Proving the ground-state spin of a seven-site cluster with 11 bonds as a site energy varies

The seven sites have one orbital each, and the 11 bonds are 1–2–…–7, 1–7, 2–6, 2–7, 3–6 and 3–7. The Hamiltonian is H = −t Σ hᵢⱼ + U Σ nᵢ↑nᵢ↓ + V Σ (nᵢ − 1)(nⱼ − 1), where hᵢⱼ = Σσ (c†ᵢσ cⱼσ + h.c.) hops along a bond. Here t = 1, U = 4 and V = 1.5 on the bonds, so energies are in units of t.

Let H(λ) be this Hamiltonian with the energy of sites 3 and 6 raised by λ. E(S) is the finite model's lowest energy with eight electrons and total spin S. Which spin is lowest at each point of 0.5 ≤ λ ≤ 3?

Lower bounds are rounded down, intervals where the spin is proved are rounded inwards, and those that contain a crossing outwards. Percentages come from the printed intervals.

Values on a grid prove nothing in between, but each E is a minimum of functions linear in λ, and so is concave. It therefore lies above the chord through any two lower bounds, between their points, and below the straight line ⟨H(λ)⟩ of any one trial state, whose slope is that state's occupation of the shifted sites. The lower bounds below come from verified Cholesky factorizations (the numbers of multiplets are 490 for S = 0 and 588 for S = 1; 1.8 s in all), and the lines from the lowest state at each point, rounded upwards.

λ | E(0) ≥ | line above E(0) | E(1) ≥ | line above E(1) | other spins ≥
0.5 | −1.5826 | −2.6047 + 2.0445λ | −1.5233 | −2.5154 + 1.9845λ | −0.5011
1 | −0.6009 | −2.4833 + 1.8826λ | −0.5722 | −2.3929 + 1.8209λ | 0.3970
1.4 | 0.1263 | −2.3291 + 1.754λ | 0.1308 | −2.2414 + 1.6945λ | 1.0687
1.5 | 0.3002 | −2.2829 + 1.7221λ | 0.2987 | −2.1965 + 1.6635λ | 1.2307
1.7 | 0.6382 | −2.1813 + 1.6587λ | 0.6252 | −2.0985 + 1.6023λ | 1.5479
2 | 1.1216 | −2.0069 + 1.5643λ | 1.0923 | −1.9319 + 1.5122λ | 2.0083
2.5 | 1.8650 | −1.659 + 1.4097λ | 1.8117 | −1.6034 + 1.3662λ | 2.7387
3 | 2.5294 | 0.225 + 0.7682λ | 2.4592 | −1.2138 + 1.2244λ | 3.4301

The lines above E(1) from λ = 2.5 and 3 meet at λ ≈ 2.74753, at a height of 2.1503. The nearest rival chord, under E(0), is at 2.1939 there and clears both ends too, so S = 1 on that whole interval. Between λ = 1.4 and 1.5, the chord under E(1) minus the line −2.3291 + 1.754λ above E(0) goes from 0.0043 to −0.0032, which gives S = 0 from 1.4 up to 1.457. Between λ = 1.5 and 1.4, the chord under E(0) minus the line −2.1965 + 1.6635λ above E(1) goes from 0.00145 to −0.0061, which gives S = 1 from 1.5 down to 1.481. The points were chosen one at a time, each near the middle of a long stretch that was still open. Using every interval's chords and the lines from its two ends, they decide this much:

point added | proved | share of the range left open
0.5 and 3 | S = 0 on (0.5, 0.63); S = 1 on (2.84, 3) | 88%
2 | S = 0 on (0.5, 0.69); S = 1 on (1.9, 2.27) and (2.62, 3) | 62%
1 | S = 0 on (0.5, 1.13); S = 1 on (1.87, 2.27) and (2.62, 3) | 44%
1.5 | S = 0 on (0.5, 1.2); S = 1 on (1.49, 1.57), (1.78, 2.27) and (2.62, 3) | 34%
2.5 | S = 0 on (0.5, 1.2); S = 1 on (1.49, 1.57) and (1.78, 3) | 20%
1.4 | S = 0 on (0.5, 1.46); S = 1 on (1.49, 1.57) and (1.78, 3) | 9.6%
1.7 | S = 0 on (0.5, 1.464); S = 1 on (1.481, 3) | 0.68%

The singlet and the triplet cross somewhere in 1.464 ≤ λ ≤ 1.481. At λ = 1.5 their lines' slopes are 1.7221 and 1.6635, so raising λ favours the triplet.